Quantum energy of scalar vibrations on the NiAs net at T = 1/8

The infinite NiAs net has sites A, B, C and D in each cell (r₁,r₂,r₃). The bonds are A–B, A–B(1,0,0), A–B(0,1,0), A–D(0,0,−1), A–D(1,0,−1), A–D(0,1,−1), B–C, B–C(1,0,0), B–C(0,1,0), C–D, C–D(−1,0,0), C–D(0,−1,0) and their translates, where a bare letter means cell 0. Each site has one displacement u, with mass 2 on A, C and 1 on B, D. Bonds have energy ½κ(u − u′)², with κ = 1 on every bond. With ħ and Boltzmann's constant 1, bound W, the excess of the quantum over the classical mean energy per mode.

Bounds are rounded outwards (lower ones down, upper ones up), and the gaps between them come from the printed numbers.

W is the mean of g = T(y coth y − 1), y = 4√x, over the eigenvalues x = ω² of D, the matrix of force constants with each row divided by the mass of its site. As a sum of 2Tx/(x + ν²) over Matsubara frequencies ν, g(x) has derivatives of alternating sign. The absolute entries of D map the site weights (1, 2, 1, 2) to (9, 18, 9, 18), at most 9 times as much, so x ≤ 9.

Each of the two sites A and C has six springs to mass 1, so Dᵢᵢ = 3 and (D²)ᵢᵢ = 3² + 6×1/2 = 12.
Each of the two sites B and D has six springs to mass 2, so Dᵢᵢ = 6 and (D²)ᵢᵢ = 6² + 6×1/2 = 39.

For k = 0, 1, …, the moments mₖ = ⟨xᵏ⟩ begin 1, 9/2, 51/2, 162, 1089, 30213/4, 214041/4, 1542699/4. The means of (9 − x)xᵏ begin 9/2, 15, 135/2, 369, 8991/4, 14469.

A Gauss, Radau or Lobatto rule replaces the spectrum by a few weighted nodes with the same moments up to order K, fixing none, one or both ends of x's range as nodes. The others are the roots of a polynomial that is orthogonal under the weight which vanishes at those ends. The rule integrates a Hermite interpolant of g, whose remainder has one sign, so rules with a node at 0 give lower bounds and the others upper bounds.
K = 1: Lobatto gives (1/2) g(0) + (1/2) g(9), so W ≥ 0.687.
   Gauss gives g(9/2), so W ≤ 0.936.
K = 2: Radau gives (7/34) g(0) + (27/34) g(17/3), so W ≥ 0.845.
   Radau gives (27/34) g(10/3) + (7/34) g(9) ≈ 0.626 + 0.283, so W ≤ 0.909.
K = 3: Lobatto gives (7/54) g(0) + (20/27) g(9/2) + (7/54) g(9) ≈ 0 + 0.693 + 0.178, so W ≥ 0.871.
   Gauss, from the roots of x² − 9x + 15, gives 0.5000 g((9 − √21)/2) + 0.5000 g((9 + √21)/2) ≈ 0.30905 + 0.58900, so W ≤ 0.899.
K = 4: Radau, from the roots of 35x² − 342x + 678, gives (21/452) g(0) + 0.51419 g(2.7647) + 0.439353 g(7.00675) ≈ 0 + 0.36321 + 0.52657, so W ≥ 0.8897.
   Radau, from the roots of 35x² − 288x + 435, gives 0.439353 g(1.99325) + 0.5142 g(6.235) + (21/452) g(9) ≈ 0.25523 + 0.57770 + 0.06388, so W ≤ 0.8969.
K = 5: Lobatto, from the roots of 10x² − 90x + 159, gives (3/106) g(0) + 0.4717 g((45 − √435)/10) + 0.4717 g((45 + √435)/10) + (3/106) g(9) ≈ 0 + 0.3075 + 0.5463 + 0.0389, so W ≥ 0.8927.
   Gauss, from the roots of 14x³ − 189x² + 741x − 783, gives 0.33562 g((63 − √1533)/14) + (24/73) g(9/2) + 0.335616 g((63 + √1533)/14) ≈ 0.17707 + 0.30761 + 0.41134, so W ≤ 0.8961.
K = 6: Radau, from the roots of 4698x³ − 74638x² + 358245x − 480003, gives 0.02103 g(0) + 0.437153 g(2.23194) + 0.366435 g(5.91146) + 0.17538 g(7.7438) ≈ 0 + 0.27191 + 0.39966 + 0.22210, so W ≥ 0.8936.
   Radau, from the roots of 4698x³ − 52208x² + 156375x − 123366, gives 0.17538 g(1.2562) + 0.36644 g(3.0885) + 0.43715 g(6.7681) + 0.021028 g(9) ≈ 0.0764 + 0.2762 + 0.5140 + 0.0289, so W ≤ 0.8955.

Gaps are relative to the last row's midpoint, W ≈ 0.895, and some odd K are skipped.
K | W ≥ | W ≤ | gap/W
6 | 0.8936 | 0.8955 | 0.21%
7 | 0.8941 | 0.8952 | 0.12%
8 | 0.89463 | 0.89510 | 0.053%
10 | 0.89485 | 0.89500 | 0.017%
12 | 0.894916 | 0.894961 | 0.0050%
14 | 0.894934 | 0.894950 | 0.0018%
16 | 0.8949410 | 0.8949456 | 0.00051%
These rules and 16 exact moments took 0.2 s. The Wigner–Kirkwood series begins 3 − 272/15 + 6144/35 − 991232/525 ≈ −1728, with growing terms. At K = 8, knowing only x ≤ 18 gives W ≤ 0.89514, and having no ceiling W ≤ 0.89517, which multiply the gap by 1.1 and 1.1.

Taking diagonal elements on A alone, with moments 1, 3, 12, 63, 801/2, 5643/2, …, bounds its kinetic energy per coordinate: 0.4179373 ≤ ⟨p²/2m⟩ ≤ 0.4179398, where classically it is 1/16.